The order of the low levels of Li₃⁷⁺ (isosceles triangle with apex angle 120°, R = 0.5 bohr)

Two electrons move in the continuum around fixed nuclei: Li(1) and Li(3) are each a distance R from Li(2), at an angle of 120°, where R = 0.5. In atomic units Ĥ = h₁ + h₂ + 1/r₁₂, with h = −∇²/2 − 3/r_Li(1) − 3/r_Li(2) − 3/r_Li(3). Energies omit the nuclear repulsion, 2·9/0.5 + 9/0.866 ≈ 46.39. The point group is C2v, with Li(1) at (0, 0.43, −0.08), Li(2) at (0, 0, 0.17) and Li(3) at (0, −0.43, −0.08). Levels are numbered 1¹A₁, 2¹A₁, … in each sector. How much of their order can be proved?

Bounds are rounded outwards (lower ones down, upper ones up). Gaps come from the printed numbers.

The states of h below −1.91 are counted by the eigenvalues above 1 of its Birman–Schwinger kernel. Expanding that in 1950 Sturmians, with a bound on the rest, shows that eigenvalue number 31 is at most 0.963, so there are only 30: 13×a₁ + 7×b₂ + 7×b₁ + 3×a₂. Gaussian orbitals |i⟩ approximate those, and 6×a₁ + 3×b₂ + a₂ + 3×b₁ more allow for correlation. Bounds on their residuals prove h ≥ Σ eᵢ|i⟩⟨i| − 1.91(1 − P), where P projects on all 43. These are the main ones used below, with their radius about the centre of charge, their mean inverse distance from each kind of centre (which shows where they sit) and their e:

orbital | √⟨r²⟩ | ⟨1/r_Li(1)⟩ | ⟨1/r_Li(2)⟩ | e
1a₁ | 0.445 | 2.28 | 3.33 | −16.618
1b₂ | 0.635 | 2.51 | 1.82 | −11.342
2a₁ | 0.740 | 1.60 | 2.08 | −8.451
1b₁ | 0.823 | 1.34 | 1.54 | −7.567
3a₁ | 1.1 | 1.16 | 1.47 | −6.405
4a₁ | 1.1 | 1.30 | 1.11 | −5.218
2b₂ | 1.3 | 1.03 | 1.01 | −4.686
1a₂ | 1.3 | 1.00 | 0.97 | −4.529
3b₂ | 1.5 | 0.96 | 0.88 | −4.515

Without repulsion a configuration has its bare energy, the sum of its e. A state with an electron outside P is only known to lie above −16.618 − 1.91 = −18.528, a ceiling on every bound from these orbitals. Bazley's projection restores part of the repulsion: by Cauchy–Schwarz, 1/r₁₂ is at least the operator that is (Q r₁₂ Q)⁻¹ on a set Q of configurations and 0 elsewhere, so that replacement lowers every level. Here Q holds all 1849 products, and the true Ĥ in the same space gives upper bounds (18 s). Each gap is relative to the level's distance below the one-electron ion at −16.605.

level | leading configuration (uncertified) | its bare energy | lower | upper | gap
1¹A₁ | (1a₁)² 99% | −16.618 − 16.618 = −33.236 | −31.153 | −31.007 | 1.0%
1³B₂ | 1a₁ 1b₂ over 99% | −16.618 − 11.342 = −27.960 | −26.628 | −26.585 | 0.43%
1¹B₂ | 1a₁ 1b₂ 99% | −16.618 − 11.342 = −27.960 | −25.952 | −25.791 | 1.8%
1³A₁ | 1a₁ 2a₁ over 99% | −16.618 − 8.451 = −25.069 | −23.768 | −23.729 | 0.55%
2¹A₁ | 1a₁ 2a₁ 97% | −16.618 − 8.451 = −25.069 | −23.410 | −23.295 | 1.7%
1³B₁ | 1a₁ 1b₁ 99% | −16.618 − 7.567 = −24.185 | −22.963 | −22.930 | 0.52%
1¹B₁ | 1a₁ 1b₁ 98% | −16.618 − 7.567 = −24.185 | −22.742 | −22.665 | 1.3%
2³A₁ | 1a₁ 3a₁ 98% | −16.618 − 6.405 = −23.023 | −22.002 | −21.974 | 0.52%
3¹A₁ | 1a₁ 3a₁ 95% | −16.618 − 6.405 = −23.023 | −21.839 | −21.760 | 1.5%
4¹A₁ | (1b₂)² 66% | −11.342 − 11.342 = −22.684 | −21.193 | −21.123 | 1.5%
3³A₁ | 1a₁ 4a₁ 98% | −16.618 − 5.218 = −21.836 | −20.823 | −20.787 | 0.86%
5¹A₁ | 1a₁ 4a₁ 63% | −16.618 − 5.218 = −21.836 | −20.617 | −20.505 | 2.9%
2³B₂ | 1a₁ 2b₂ 69% | −16.618 − 4.686 = −21.304 | −20.446 | −20.414 | 0.84%
2¹B₂ | 1a₁ 2b₂ 86% | −16.618 − 4.686 = −21.304 | −20.411 | −20.362 | 1.3%
3³B₂ | 1a₁ 3b₂ 69% | −16.618 − 4.515 = −21.133 | −20.315 | −20.279 | 0.98%
3¹B₂ | 1a₁ 3b₂ 86% | −16.618 − 4.515 = −21.133 | −20.280 | −20.227 | 1.5%
1³A₂ | 1a₁ 1a₂ 98% | −16.618 − 4.529 = −21.147 | −20.261 | −20.224 | 1.0%
1¹A₂ | 1a₁ 1a₂ 97% | −16.618 − 4.529 = −21.147 | −20.249 | −20.204 | 1.3%

The same calculation puts every other level at −19.948 or above, so exactly 10·1 + 8·3 = 34 states lie lower, counting each level's spin and spatial degeneracy. The proved order is 1¹A₁ < 1³B₂ < 1¹B₂ < 1³A₁ < 2¹A₁ < 1³B₁ < 1¹B₁ < 2³A₁ < 3¹A₁ < 4¹A₁ < 3³A₁ < 5¹A₁ < 2³B₂ < 2¹B₂ < {3³B₂, 3¹B₂, 1³A₂, 1¹A₂}, with chains of overlapping enclosures in braces. Within braces, 3³B₂ lies below 1³A₂ and 1¹A₂.

Separate Temple–Lehmann bounds with correlated Gaussians narrow 1¹A₁ to [−31.0142387, −31.0142182], 1³B₂ to [−26.5878606, −26.5878348], 1¹B₂ to [−25.8001875, −25.8001387], 2³B₂ to [−20.4226, −20.4195] and 3³B₂ to [−20.2906, −20.2854]. That sharpens the order to 1¹A₁ < 1³B₂ < 1¹B₂ < 1³A₁ < 2¹A₁ < 1³B₁ < 1¹B₁ < 2³A₁ < 3¹A₁ < 4¹A₁ < 3³A₁ < 5¹A₁ < 2³B₂ < 2¹B₂ < 3³B₂ < {3¹B₂, 1³A₂, 1¹A₂}.

Where one configuration makes up at least half of both a triplet and a singlet of the same symmetry, the best of these enclosures test Hund's rule. The means are those of the pure configuration in each spin:

configuration | levels | ⟨r₁₂⟩ | ⟨1/r₁₂⟩ | singlet − triplet | lower level
1a₁ 1b₂ | 1³B₂, 1¹B₂ | 0.837, 0.588 | 1.37, 2.25 | [0.7876473, 0.7877219] | triplet
1a₁ 2a₁ | 1³A₁, 2¹A₁ | 0.862, 0.727 | 1.35, 1.89 | [0.319, 0.473] | triplet
1a₁ 1b₁ | 1³B₁, 1¹B₁ | 0.918, 0.811 | 1.27, 1.60 | [0.188, 0.298] | triplet
1a₁ 3a₁ | 2³A₁, 3¹A₁ | 1.10, 1.06 | 1.07, 1.35 | [0.135, 0.242] | triplet
1a₁ 4a₁ | 3³A₁, 5¹A₁ | 1.12, 1.11 | 1.06, 1.17 | [0.170, 0.318] | triplet
1a₁ 2b₂ | 2³B₂, 2¹B₂ | 1.25, 1.24 | 0.952, 1.01 | [0.0085, 0.0606] | triplet
1a₁ 3b₂ | 3³B₂, 3¹B₂ | 1.45, 1.44 | 0.828, 0.922 | [0.0054, 0.0636] | triplet
1a₁ 1a₂ | 1³A₂, 1¹A₂ | 1.25, 1.24 | 0.948, 0.996 | [−0.025, 0.057] | undecided